Testing the textbook uncertainty estimate for a linear-plus-quadratic potential in three dimensions

(a) A particle in three dimensions has H = −∇² + V with V = r²/2 + r/2 (ħ²/2m = 1). E₀ is its lowest energy. The kinetic energy here is at least (9/4)/⟨r²⟩. Let C be the minimum over s > 0 of F = 9/(4s²) + V(s). Prove or refute the claim E₀ ≥ C.
(b) As in (a), with V = 4r² + r/2.
(c) As in (a), with V = 9r² + r/2.

Bounds, including those on C, are rounded outwards (lower ones down, upper ones up). Gaps and percentages come from the rounded numbers as printed.

(a) The ground state has no node, so work among radial states. Here ∇²ψ = ψ″ + 2ψ′/r, with weight r².

Jensen's inequality would settle it if V were convex in r², but r/2 is concave in it. Here F = s²/2 + s/2 + 9/(4s²), and
  s²(F − 45/16) = s⁴/2 + s³/2 − 45s²/16 + 9/4 = (s − 4/3)²(s²/2 + 11s/6 + 151/144) + (5/36)(s − 5/3)² ≥ 0
while F(4/3) = 8/9 + 2/3 + 81/64 = 1625/576 < 2.822. So C is at most that, and at least 45/16 > 2.812.

The state ψ = e^(−a²r²/2) has ⟨rⁿ⁺²⟩/⟨rⁿ⟩ = (n + 3)/(2a²) and ⟨r⟩ = 2/(√π·a), and kinetic energy 3a²/2. So ⟨H⟩ = 3a²/2 + 3/(4a²) + 1/(√π·a), which has a minimum near a = 0.905, and a = 7/8 gives E₀ ≤ 147/128 + 48/49 + 8/(7√π) < 2.773. That is less than C, so the claim is false.

A valid lower bound. For real W(r), integrating ‖ψ′ + Wψ‖² by parts gives H = A†A + U, with A = d/dr + W and U = V + div W − W², where div W = W′ + 2W/r (it is enough to treat ψ that vanish near r = 0). As A†A ≥ 0, E₀ ≥ inf U, and a number lies under U if the difference can be written with no negative term. With W = br + a, U = (1/2 − b²)r² + (1/2 − 2ab)r + 3b − a² + 2a/r, and inf U is largest near a = 0.160 and b = 0.707. For W = 7r/10 + 3/20,
  div W = 21/10 + 3/(10r) and W² = 49r²/100 + 21r/100 + 9/400
  U = r²/100 + 29r/100 + 831/400 + 3/(10r)
  r(U − 8/3) = r³/100 + 29r²/100 − 707r/1200 + 3/10 = (r − 1)²(r/100 + 3/10) + r²/100 + r/1200 ≥ 0
so E₀ ≥ 8/3 > 2.666.

So 2.666 ≤ E₀ ≤ 2.773, a gap of 3.9% of the zero-point energy. Numerically (uncertified) E₀ ≈ 2.7671. On the same scale the lower bound misses it by 3.7%, and the upper by 0.21%. C ≈ 2.8208 lies above the numerical E₀ by 1.9% of that scale.

(b) Jensen's inequality would settle it if V were convex in r², but r/2 is concave in it. Here F = 4s² + s/2 + 9/(4s²), and
  s²(F − 1607/250) = 4s⁴ + s³/2 − 1607s²/250 + 9/4 = (s − 17/20)²(4s² + 73s/10 + 3359/1120) + (2601/28000)(s − 193/204)² ≥ 0
while F(5/6) = 25/9 + 5/12 + 81/25 = 5791/900 < 6.435. So C is at most that, and at least 1607/250 = 6.428.

The state ψ = e^(−a²r²/2) has ⟨rⁿ⁺²⟩/⟨rⁿ⟩ = (n + 3)/(2a²) and ⟨r⟩ = 2/(√π·a), and kinetic energy 3a²/2. So ⟨H⟩ = 3a²/2 + 6/a² + 1/(√π·a), which has a minimum near a = 1.44, and a = 7/5 gives E₀ ≤ 147/50 + 150/49 + 5/(7√π) < 6.405. That is less than C, so the claim is false.

A valid lower bound. With W = br + a, U = (4 − b²)r² + (1/2 − 2ab)r + 3b − a² + 2a/r, and inf U is largest near a = 0.0612 and b = 2.00. For W = 2r + 1/15,
  div W = 6 + 2/(15r) and W² = 4r² + 4r/15 + 1/225
  U = 7r/30 + 1349/225 + 2/(15r)
  r(U − 5711/900) = 7r²/30 − 7r/20 + 2/15 = (7/30)(r − 3/4)² + 1/480 ≥ 0
so E₀ ≥ 5711/900 > 6.345.

So 6.345 ≤ E₀ ≤ 6.405, a gap of 0.94% of the zero-point energy. Numerically (uncertified) E₀ ≈ 6.3956. On the same scale the lower bound misses it by 0.79%, and the upper by 0.15%. C ≈ 6.4292 lies above the numerical E₀ by 0.53% of that scale.

(c) Jensen's inequality would settle it if V were convex in r², but r/2 is concave in it. Here F = 9s² + s/2 + 9/(4s²), and
  s²(F − 187/20) = 9s⁴ + s³/2 − 187s²/20 + 9/4 = (s − 7/10)²(9s² + 131s/10 + 16439/3600) + (49/3600)(s − 67/70)² ≥ 0
while F(7/10) = 441/100 + 7/20 + 225/49 = 11456/1225 < 9.35184. So C is at most that, and at least 187/20 = 9.35.

The state ψ = e^(−a²r²/2) has ⟨rⁿ⁺²⟩/⟨rⁿ⟩ = (n + 3)/(2a²) and ⟨r⟩ = 2/(√π·a), and kinetic energy 3a²/2. So ⟨H⟩ = 3a²/2 + 27/(2a²) + 1/(√π·a), which has a minimum near a = 1.75, and a = 7/4 gives E₀ ≤ 147/32 + 216/49 + 4/(7√π) < 9.32431. That is less than C, so the claim is false.

A valid lower bound. With W = br + a, U = (9 − b²)r² + (1/2 − 2ab)r + 3b − a² + 2a/r, and inf U is largest near a = 0.0411 and b = 3.00. For W = 3r + 1/20,
  div W = 9 + 1/(10r) and W² = 9r² + 3r/10 + 1/400
  U = r/5 + 3599/400 + 1/(10r)
  r(U − 3711/400) = r²/5 − 7r/25 + 1/10 = (1/5)(r − 7/10)² + 1/500 ≥ 0
so E₀ ≥ 3711/400 = 9.2775.

So 9.27750 ≤ E₀ ≤ 9.32431, a gap of 0.50% of the zero-point energy. Numerically (uncertified) E₀ ≈ 9.324232. On the same scale the lower bound misses it by 0.50%, and the upper by 0.00084%. C ≈ 9.351834 lies above the numerical E₀ by 0.30% of that scale.